20 bosons in a double well with attraction: bounds from sums of squares

20 bosons share two modes, with hopping 25 and on-site interaction U = −1. S_z is half the population difference, and a constant is dropped. On the 21 states of S = 10, with [S_x, S_y] = iS_z,
H = −S_z² − 50 S_x.
Bound the lowest eigenvalue E.

Bounds are rounded outwards (lower ones down, upper ones up). Gaps and percentages come from the printed numbers, unless stated otherwise.

A coherent state along the unit vector n has ⟨S_x²⟩ = 95 n_x² + 5, so ⟨H⟩ = −95 n_z² − 500 n_x − 5. At n = (1, 0, 0), E ≤ −505.000. At the unrounded minimum the curvatures of ⟨H⟩/S are 31.00 and 50.00, so harmonic fluctuations would lower its −505.0000 by (√50.00 − √31.00)²/4, to −505.5650 (uncertified). With m the projection on the unrounded best n, the states m = 9 and 8 lie 40.5 and 82.0 above m = 10, and |⟨10|H|8⟩| ≈ 6.89. Mixing m ≥ 8 gives E ≤ −505.5752, m ≥ 6 gives E ≤ −505.5848 and m ≥ 2 gives E ≤ −505.5849.

Berezin–Lieb. H is an integral over coherent-state projectors, which resolve the identity, of a function found by S_x → 11 n_x and S_x² → 11·11.5 n_x² − 5.5. So E is at least that function's minimum on the sphere. The function is −126.5 n_z² − 550 n_x + 5.5. Adding 274.505 (n² − 1) and completing squares, E ≥ 5.5 − 274.505 − 275²/274.505 ≥ −544.501.

Real squares. Adding 2.38 times the Casimir S_x² + S_y² + S_z² = 110 gives H + 261.8 = 2.38 S_x² + 2.38 S_y² + 1.38 S_z² − 50 S_x. Completing each square, E ≥ −261.8 − 25²/2.38 ≥ −524.406. Equality would need the sharp values S_x ≈ 10.5, S_y = 0 and S_z = 0, against ΔS_y ΔS_z ≥ |⟨S_x⟩|/2 ≈ 5.25.

Complex squares are positive too, and bring in the commutators:
A = 2.411 S_x − 24.078, A†A = 5.812921 S_x² − 116.104116 S_x + 579.750084,
B = 1.411 S_z − 1.844 iS_y, B†B = 3.400336 S_y² + 1.990921 S_z² − 2.601884 S_x.
With 2.411 times the Casimir,
H + 265.21 = 2.411 S_x² + 2.411 S_y² + 1.411 S_z² − 50 S_x = A†A/2.411 + B†B/1.411 + r S_y² − 24.078²/2.411,
where r = 2.411 − 1.844²/1.411 ≈ 0.0011 > 0. So E ≥ −265.21 − 24.078²/2.411 ≥ −505.671.

Diagonalization gives E ≤ −505.584908, which is about 0.585 below the best coherent state's −505.0000. Gaps are shares of that 0.585. The ground state's unrounded moments give ⟨A†A/2.411⟩ ≈ 0.071, ⟨B†B/1.411⟩ ≈ 0.010 and ⟨r S_y²⟩ ≈ 0.0044. The harmonic estimate is too high by 3.4%. The best sums of squares of polynomials of degree d in the spin give these bounds, beside the (uncertified) moments of their dual solutions. Each row has its own certificate, which isn't printed, so d = 1 can beat the rounded squares above.
d | operators | E ≥ | gap | ⟨S_x²⟩ | ⟨S_y²⟩ | ⟨S_z²⟩ | ⟨S_x⟩ | time
1 | 4 | −505.666099 | 14% | 99.66 | 3.82 | 6.52 | 9.98 | 30 ms
2 | 9 | −505.584909 | 0.00017% | 99.74 | 3.95 | 6.31 | 9.99 | 70 ms
exact | – | −505.584909 | – | 99.74 | 3.95 | 6.31 | 9.99 | –

For other spins, with the linear terms multiplied by S/10, the energy, that scale and each method's gap are below. The row S = 10 uses the figures above, and the others unrounded ones.
S | E ≤ | scale | Berezin–Lieb | real squares | d = 1 | d = 2
5/2 | −32.613 | 0.114 | 8268% | 3843% | 67% | ≤0.01%
5 | −127.769 | 0.269 | 7144% | 3403% | 29% | ≤0.01%
10 | −505.584 | 0.585 | 6652% | 3217% | 14% | 0.00017%
20 | −2011.218 | 1.22 | 6422% | 3131% | 6.7% | ≤0.01%
40 | −8022.488 | 2.49 | 6309% | 3090% | 3.3% | ≤0.01%